Positive kernels for the spin-½ chain with XX couplings 1/r² and short-range Ising bonds

Each site n ∈ ℤ has a spin Sₙ of length ½ (ħ = 1), and

H = Σₙ Σᵣ J(r) (SˣₙSˣₙ₊ᵣ + SʸₙSʸₙ₊ᵣ) + Σₙ [0.5 SᶻₙSᶻₙ₊₁],

with J(r) = 1/r² for every r ≥ 1. Bound the ground-state energy per site, e, with no cut-off on the range.

Bounds are rounded outwards (lower ones down, upper ones up), and each term of a lower bound, such as the self-energy, is rounded down. Gaps and percentages come from the printed numbers.

For a block of ℓ adjacent spins with total spin T, let Q(ℓ) = (Tˣ)² + (Tʸ)² ≥ 0. Summed over positions, it holds each pair at distance r < ℓ with weight 2(ℓ − r), and each [(Sˣₙ)² + (Sʸₙ)²] with weight ℓ. Since J = 1, 1/4, 1/9, 1/16, 1/25, 1/36, … is convex, the numbers a(ℓ) = [J(ℓ − 1) − 2J(ℓ) + J(ℓ + 1)]/2 are positive: a(4) = 47/3600, a(5) = 37/7200, a(6) ≈ 0.00243, a(7) ≈ 0.00129, …. Per site, the sum of a(ℓ)Q(ℓ) over ℓ ≥ 4 is ½G(0) [(Sˣₙ)² + (Sʸₙ)²] + Σᵣ G(r) [SˣₙSˣₙ₊ᵣ + SʸₙSʸₙ₊ᵣ], where G equals J for r ≥ 3 and continues inwards along a straight line, G(2) = 23/144, G(1) = 5/24 and G(0) = 37/144. G is called a positive kernel because this operator is nonnegative. Odd blocks have half-integer spin and Q ≥ 1/2, so it is even at least (1/2)[a(5) + a(7) + …] ≥ 0.0036.

Taking that operator out of H leaves J − G = 19/24 at r = 1 and 13/144 at r = 2, the short-range terms, and the self-energy −(37/288) [(Sˣₙ)² + (Sʸₙ)²] = −37/576. Apart from that constant, this is the sum of the translates of

K = (19/48) (Sˣ₁Sˣ₂ + Sʸ₁Sʸ₂ + Sˣ₂Sˣ₃ + Sʸ₂Sʸ₃) + (13/144) (Sˣ₁Sˣ₃ + Sʸ₁Sʸ₃) + (1/4) (Sᶻ₁Sᶻ₂ + Sᶻ₂Sᶻ₃),

and so at least K's lowest level per site. The sectors of K begin at −0.3325 for total Sᶻ = ±½ (3 states) and 0.125 for ±3/2 (1). So e ≥ −0.3325 − 0.0643 + 0.0036 = −0.3932.

A matrix-product state of bond dimension 24, with blocks of over 49 spins bounded piecewise by Cauchy–Schwarz, gives e ≤ −0.348. It has ⟨Q(4)⟩ = 0.49, ⟨Q(5)⟩ = 0.59, ⟨Q(6)⟩ = 0.55, ⟨Q(7)⟩ = 0.62 and ⟨Q(12)⟩ = 0.64. Its Σ a(ℓ)[⟨Q(ℓ)⟩ − min Q(ℓ)] over 4 ≤ ℓ ≤ 49 is 0.0094, which is 21% of the gap from −0.348 down to −0.3932.

Using only blocks with ℓ ≥ 6 gives G(0), …, G(4) ≈ 0.1011, 0.0889, 0.0767, 0.0644, 0.0522, so J − G ≈ 0.9111, 0.1733, 0.0467, 0.0103. Sharing each remaining term unevenly among its copies on five spins gives

K = 0.1 (Sˣ₁Sˣ₂ + Sʸ₁Sʸ₂) + 0.35555 (Sˣ₂Sˣ₃ + Sʸ₂Sʸ₃) + 0.35555 (Sˣ₃Sˣ₄ + Sʸ₃Sʸ₄) + 0.1 (Sˣ₄Sˣ₅ + Sʸ₄Sʸ₅) + 0.1733 (Sˣ₂Sˣ₄ + Sʸ₂Sʸ₄) + 0.02335 (Sˣ₁Sˣ₄ + Sʸ₁Sʸ₄) + 0.02335 (Sˣ₂Sˣ₅ + Sʸ₂Sʸ₅) + 0.0103 (Sˣ₁Sˣ₅ + Sʸ₁Sʸ₅) + 0.1 Sᶻ₁Sᶻ₂ + 0.15 Sᶻ₂Sᶻ₃ + 0.15 Sᶻ₃Sᶻ₄ + 0.1 Sᶻ₄Sᶻ₅.

The sectors of K begin at −0.3445 for total Sᶻ = ±½, −0.232 for ±3/2 and 0.125 for ±5/2. So e ≥ −0.3445 − 0.0253 (self-energy) + 0.0011 (odd blocks) − 0.0001 (rounding of the couplings) = −0.3688.

Below, couplings that fit in a cluster are bounded by minimizing over density matrices with equal left and right marginals. The longer ones are each set to their least value, −0.5 J(r), or absorbed in a kernel that equals J at those distances. It is the straight line, or an optimized one that may hold any squares of weighted sums of 25 adjacent spins and reweight the odd blocks. A gap is the distance to −0.348 as a fraction of |e| ≈ 0.348.

spins | ΣJ beyond the cluster | bond by bond | gap | straight line | gap | optimized | gap | its time
3 | 0.39 | −0.573 | 65% | −0.3931 | 13% | −0.393 | 13% | 0.1 s
4 | 0.28 | −0.555 | 59% | −0.393 | 13% | −0.393 | 13% | 0.2 s
5 | 0.22 | −0.475 | 36% | −0.3682 | 5.8% | −0.368 | 5.7% | 0.2 s
6 | 0.18 | −0.467 | 34% | −0.3682 | 5.8% | −0.368 | 5.7% | 0.3 s
7 | 0.15 | −0.435 | 25% | −0.360 | 3.4% | −0.360 | 3.4% | 0.3 s
8 | 0.13 | −0.431 | 24% | −0.360 | 3.4% | −0.360 | 3.4% | 3 s

Altogether −0.360 ≤ e ≤ −0.348. The lower bound comes from the table's optimized entry for eight spins, by a separate certificate that is not printed. On eight spins the optimized kernel leaves a gap of 0.012, 6.9 times smaller than the 0.083 from bounding far bonds one by one. The kernels there, and the uncertified means of SˣₙSˣₙ₊ᵣ + SʸₙSʸₙ₊ᵣ, are:

r | J | straight-line G | optimized G | mean with the optimized G | in the trial state
0 | – | 0.042 | 0.043 | – | –
1 | 1.0 | 0.039 | 0.042 | −0.311 | −0.302
2 | 0.25 | 0.035 | 0.039 | 0.139 | 0.129
3 | 0.11 | 0.032 | 0.036 | −0.130 | −0.105
4 | 0.063 | 0.029 | 0.032 | 0.107 | 0.076
5 | 0.040 | 0.025 | 0.028 | −0.130 | −0.067
6 | 0.028 | 0.022 | 0.024 | 0.139 | 0.055
7 | 0.020 | 0.019 | 0.020 | −0.311 | −0.050